Bose–Hubbard model on the body-centred cubic lattice at fixed chemical potential: moment bootstrap

Each site of the infinite body-centred cubic lattice holds any number of bosons, n = b†b. A site has 8 neighbours.
H = −Σ_⟨ij⟩ (b_i†b_j + h.c.) + 6 Σ n_i(n_i − 1) − 6 Σ n_i.
Bound e, the lowest energy per site over all particle numbers.

Bounds and proved ranges are rounded outwards (lower ends down, upper ends up). Gaps come from the rounded bounds.

For a first lower bound, dropping (b_i − b_j)†(b_i − b_j) ≥ 0 from every bond leaves 6n(n − 1) − 14n on each site. For n = 0, 1, 2, … this convex function starts 0, −14, −16, −6, 16, so e ≥ −16.

Trial states give the upper bounds −11.12 from a mean-field product with ⟨n⟩ = 1.46 and |⟨b⟩| = 1.12; −11.14 from a product of clusters of 4 sites.

The bootstrap works with the moments of a large periodic lattice's ground state, which stays a ground state when averaged over the space group, complex conjugation and the global phase. Let 1 be a neighbour of site 0, and average over the choices. Then
e = −6⟨n⟩ + 6⟨b†²b²⟩ − 8⟨b₀†b₁⟩.
Minimizing this under constraints that the ground state obeys gives a lower bound. For any operators O, the matrix ⟨O†O′⟩ is positive (positivity), and ⟨[H, O]⟩ = 0 (stationarity). As no O can lower the energy, the matrix G(O, O′) = ½⟨O†[H, O′] + O′†[H, O]⟩ is positive too (stability). For example,
G(b, b) = 6⟨n⟩ − 12⟨b†²b²⟩ + 8⟨b₀†b₁⟩
G(b†, b†) = −6 + 18⟨n⟩ + 12⟨b†²b²⟩ − 8⟨b₀†b₁⟩
G(n, n) = 8⟨b₀†b₁⟩
G(b², b²) = −24⟨b†³b³⟩ + 16⟨b₀†²b₀b₁⟩
G(b†b², b†b²) = −6⟨b†²b²⟩ − 30⟨b†³b³⟩ − 12⟨b†⁴b⁴⟩ + 16⟨b₀†²b₀b₁⟩ + 8⟨b₀†³b₀²b₁⟩
G(b†², b†²) = 144⟨n⟩ + 144⟨b†²b²⟩ + 24⟨b†³b³⟩ − 32⟨b₀†b₁⟩ − 16⟨b₀†²b₀b₁⟩
G(b, b†b²) = −6⟨b†²b²⟩ − 12⟨b†³b³⟩ + 8⟨b₀†²b₀b₁⟩

The first rung is positivity for the operators 1, b₀², b₀³, and b, b† and n on site 0 and its 8 neighbours. Later rungs add stationarity and stability, which grow with the moments in use, and these groups of operators with their adjoints (not counting any that the first rung has):
hops (16 operators): b_i†b_j, n_j on bonds at site 0
cubics (82 operators): b_i, n_i b_i, n_i b_j, b_i†b_j² on the hops' bonds
pairs (33 operators): b_i², b_i b_j there
quartics (49 operators): b_i†²b_i², b_i†²b_i b_j, n_i n_j there
integers: ⟨O†(n₀ − m)(n₀ − m − 1)O′⟩ is positive, for m = 0…3 and O of degree 2 or less
Each dual certificate is checked in interval arithmetic. Its residual is controlled by a priori bounds ⟨b†ᵏbᵏ⟩ ≤ 2.2, 2.6, 2.3, 2.8, … for k = 1, 2, …, which follow from G(bᵏ, bᵏ) ≥ 0.

Each row keeps the earlier constraints. Where there was a choice, the first column shows the gap that each candidate would leave, and the best was taken. Gaps to −11.14 are relative to the size of the best trial state's hopping energy, which is 10.0.
gap if added | added | moments | largest matrix | e ≥ | gap | seconds (other candidates excluded)
– | first rung | 11 | 10 | −16.67 | 55% | 0.02
– | stationarity and stability | 18 | 10 | −16.67 | 55% | 0.02
hops 11%, cubics 17%, pairs 55%, quartics 39%, integers 49% | hops | 87 | 26 | −12.21 | 11% | 0.06
cubics 6.3%, pairs 7.7%, quartics 5.3%, integers 11% | quartics | 215 | 75 | −11.67 | 5.3% | 0.3
cubics 4.4%, pairs 5.3%, integers 4.9% | cubics | 611 | 75 | −11.58 | 4.4% | 2
pairs 4.4%, integers 4.3% | integers | 611 | 75 | −11.57 | 4.3% | 2
– | pairs | 611 | 75 | −11.57 | 4.3% | 2
The last rung has 36 stationarity equations. Its gap is 8.1% without stability, 6.4% without hops, 6.3%* without quartics, 4.8% without cubics, 4.4% without stationarity, 4.4% without integers and still 4.3% without pairs. An asterisk means that the solver stalled short of the optimum, and the entry is the best that was certified with those constraints or some of them.

Some optimal moments of the first and last rungs follow. They are uncertified, and quantities at an optimum use their unrounded values. Extremizing a moment on the last rung, with the energy held below the best trial state's, proves a range for it. A dash marks a first-rung moment that isn't in e.
moment | first rung | last rung | proved range
⟨n⟩ | 1.67 | 1.48 | 1.33 to 1.56
⟨b†²b²⟩ | 1.11 | 1.26 | 0.96 to 1.45
⟨b₀†b₁⟩ | 1.67 | 1.29 | 1.10 to 1.36
⟨n₀n₁⟩ | – | 2.11 | 1.74 to 2.36
⟨b†³b³⟩ | – | 0.54 | 0.33 to 0.68
At the last optimum, G(b, b†b²)² ≤ G(b, b) G(b†b², b†b²) reads 2.35² ≤ 3.99 × 4.44. The density is strictly between 1 and 2, which excludes a Mott insulator of integer filling. In all, −11.57 ≤ e ≤ −11.14. Fitted to the last rung's moments, the operator A ≈ b₀ + 0.7n₀b₀ − 0.2 Σ_j b_j + 0.023n₀ Σ_j b_j − 0.05 Σ_j n_j b_j has ⟨A†A⟩ = 0.000041 before rounding, against 1.5 for its first term alone, so its square is a nearly tight constraint.

With stationarity, stability, hops, quartics and cubics added, at other chemical potentials:
coefficient of Σ n | e ≥ | trial state's e | ⟨n⟩
0 | −4.31 | −3.98 | 0.78 to 1.04
−3 | −7.55 | −7.16 | 1.06 to 1.31
−9 | −16.40 | −15.92 | 1.60 to 1.84
−12 | −22.00 | −21.48 | 1.86 to 2.09